Six spin-½ electrons on Haldane's sphere at 2l = 15 with Coulomb repulsion, total spin 0

N = 6 spin-½ electrons share the 16 orbitals of one Landau level on a sphere, a finite shell with l = 15/2. That is the value 2l = 3 N − 3 of Laughlin's ν = 1/3 state. With n_m the number of pairs of angular momentum 2l − m (spin triplets for odd m, singlets otherwise), and Haldane's pseudopotentials V_m as coefficients,
H = 0.9408 n₀ + 0.4781 n₁ + 0.3647 n₂ + 0.3092 n₃ + 0.2755 n₄ + 0.2526 n₅ + 0.2361 n₆ + 0.2237 n₇ + 0.2142 n₈ + 0.2068 n₉ + 0.201 n₁₀ + 0.1966 n₁₁ + 0.1932 n₁₂ + 0.1908 n₁₃ + 0.1892 n₁₄ + 0.1885 n₁₅.
These are the rounded values for 1/r (in units of e²/εℓ) in the n = 0 Landau level, with r the chord in magnetic lengths ℓ and radius √(15/2). There is no neutralizing background. Bound the lowest energy E with total spin S = 0.

Bounds are rounded outwards (lower ones down, upper ones up), and the certificate's constant down. Gaps come from the printed numbers.

The 16 numbers n_m ≥ 0 sum to 15, of which S(S + 1)/2 + 3N(N − 2)/8 = 9 are triplets. Spread evenly over the pair states they give 5.245, the mean energy of all 95,200 states with S = S_z = 0. The best S = 0 vector in 11,588 occupation states (2 s) gives E ≤ 3.900. Gaps to the upper bound are given as shares of the 1.345 gained below that mean.

Minimizing ⟨H⟩ over mean n_m, under conditions that every state obeys, bounds E from below. The rank-k density multipole has the square G_k = 6 + 2 Σ R_k(m) n_m ≥ 0, where the 6j symbol in R_k(m) = 16(−1)^m{15/2 15/2 15−m; 15/2 15/2 k} makes it a polynomial in x = (15 − m)(16 − m)/127.5 − 1: R₁ = x, R₂ = (255 x² + 2 x − 85)/168. The spin density gives G′_k = 18 + 2 (Σ_triplet − 3 Σ_singlet) R_k n_m ≥ 0.
With G₁ alone, the minimum 3.690 has n₅ = 9 and n₆ = 6, where R₁ ≈ −0.137, −0.294 and G₁ = 0.
With G₁ and G₂ alone, the minimum 3.821 has n₃ ≈ 1.41, n₄ = 6, n₅ ≈ 4.71 and n₁₅ ≈ 2.88, where R₂ ≈ −0.427, −0.504, −0.479, 1.000 and G₁ = G₂ = 0.
With G₁, …, G₈ alone, the minimum 3.823 has n₃ ≈ 1.51, n₄ = 6, n₅ ≈ 4.51, n₁₃ ≈ 1.15 and n₁₅ ≈ 1.84, where R₇ ≈ −0.226, −0.264, 0.160, 0.035, −1.000 and G₁ = G₂ = G₇ = 0.
Each row gives the bound, and the multipole that its minimum violates most (relative to its constant term), both from unrounded n_m.
conditions | E ≥ | gap | worst multipole | time
G_k, k ≤ 1 | 3.690 | 16% | G₂ = −7.2 | 1 ms
G_k, k ≤ 2 | 3.821 | 5.9% | G₇ = −2.1 | 2 ms
G_k, k ≤ 3 | 3.821 | 5.9% | G₇ = −2.1 | 2 ms
G_k, k ≤ 4 | 3.821 | 5.9% | G₇ = −2.1 | 2 ms
G_k, k ≤ 5 | 3.821 | 5.9% | G₇ = −2.1 | 2 ms
G_k, k ≤ 6 | 3.821 | 5.9% | G₇ = −2.1 | 3 ms
G_k, k ≤ 8 | 3.823 | 5.7% | all ≥ 0 | 4 ms
all G_k, G′_k | 3.823 | 5.7% | all ≥ 0 | 10 ms
Onsager's choice, subtracting the potential's own multipole expansion, gives 2.658 (gap 92%).

A rounded certificate for the full linear program subtracts
0.076 G₁ + 0.023 G₂ + 0.001 G₇ + 0.002 (triplets − 9)
from H, leaving the constant −0.58200 and pair energies ≥ 0.29317. So E ≥ 15·0.29317 − 0.58200 ≥ 3.815. The best trial state's excess of 0.085 over that sits, by unrounded values, in G₂ (20%), G₁ (17%), n₂ (17%), n₈ (8%), n₇ (6%) and n₁₀ (6%), with the other 26% in smaller terms. The unrounded certificate, which isn't printed, proves the stronger 3.823.

For cubic O, O†O + OO† has no three-body part, so it constrains the n_m too. Its positivity for O = a†a†a† (T1: 40 blocks up to 5×5, 60 ms) leaves the bound as it is. Adding O = a†a†a (T2: 45 blocks up to 16×16, 0.2 s) gives 3.850 (gap 3.7%). In all, 3.850 ≤ E ≤ 3.900, with the lower bound from the run with T2, whose own certificate isn't printed.

The mean n_m for m ≤ 9 at each optimum, and the structure factor from all the unrounded n_m (uncertified):
m | x | spread evenly | linear program | + T1, T2 | best trial
0 | 0.88 | 1.37 | 0 | 0.00 | 0.0001
1 | 0.65 | 2.18 | 0 | 0.00 | 0.02
2 | 0.43 | 1.19 | 0 | 0.00 | 0.86
3 | 0.22 | 1.88 | 1.51 | 4.06 | 4.13
4 | 0.04 | 1.01 | 6.00 | 2.84 | 1.64
5 | −0.14 | 1.58 | 4.51 | 2.99 | 2.13
6 | −0.29 | 0.84 | 0 | 1.16 | 1.04
7 | −0.44 | 1.28 | 0 | 0.25 | 1.05
8 | −0.56 | 0.66 | 0 | 0.56 | 0.80
9 | −0.67 | 0.98 | 0 | 0.07 | 0.71
G_k/6 for k = 1, …, 12, linear program: 0, 0, 0.07, 3.17, 0.44, 0.75, 0, 1.99, 1.02, 1.48, 0.41, 1.32.
+ T1, T2: 0.00, 0.06, 0.37, 2.22, 1.11, 0.80, 0.65, 0.83, 0.86, 0.71, 0.94, 0.91.
Best trial: 0.03, 0.12, 0.63, 1.50, 1.38, 1.05, 0.81, 0.74, 0.74, 0.80, 0.86, 0.92.

The same conditions, spin by spin:
S | E ≥ | E ≤
0 | 3.850 | 3.900
1 | 3.850 | 3.890
2 | 3.851 | 3.881
3 | 3.856 | 3.872
No spin is excluded for the ground state. A Zeeman term −B S_z forces S = 3 when B > 0.021.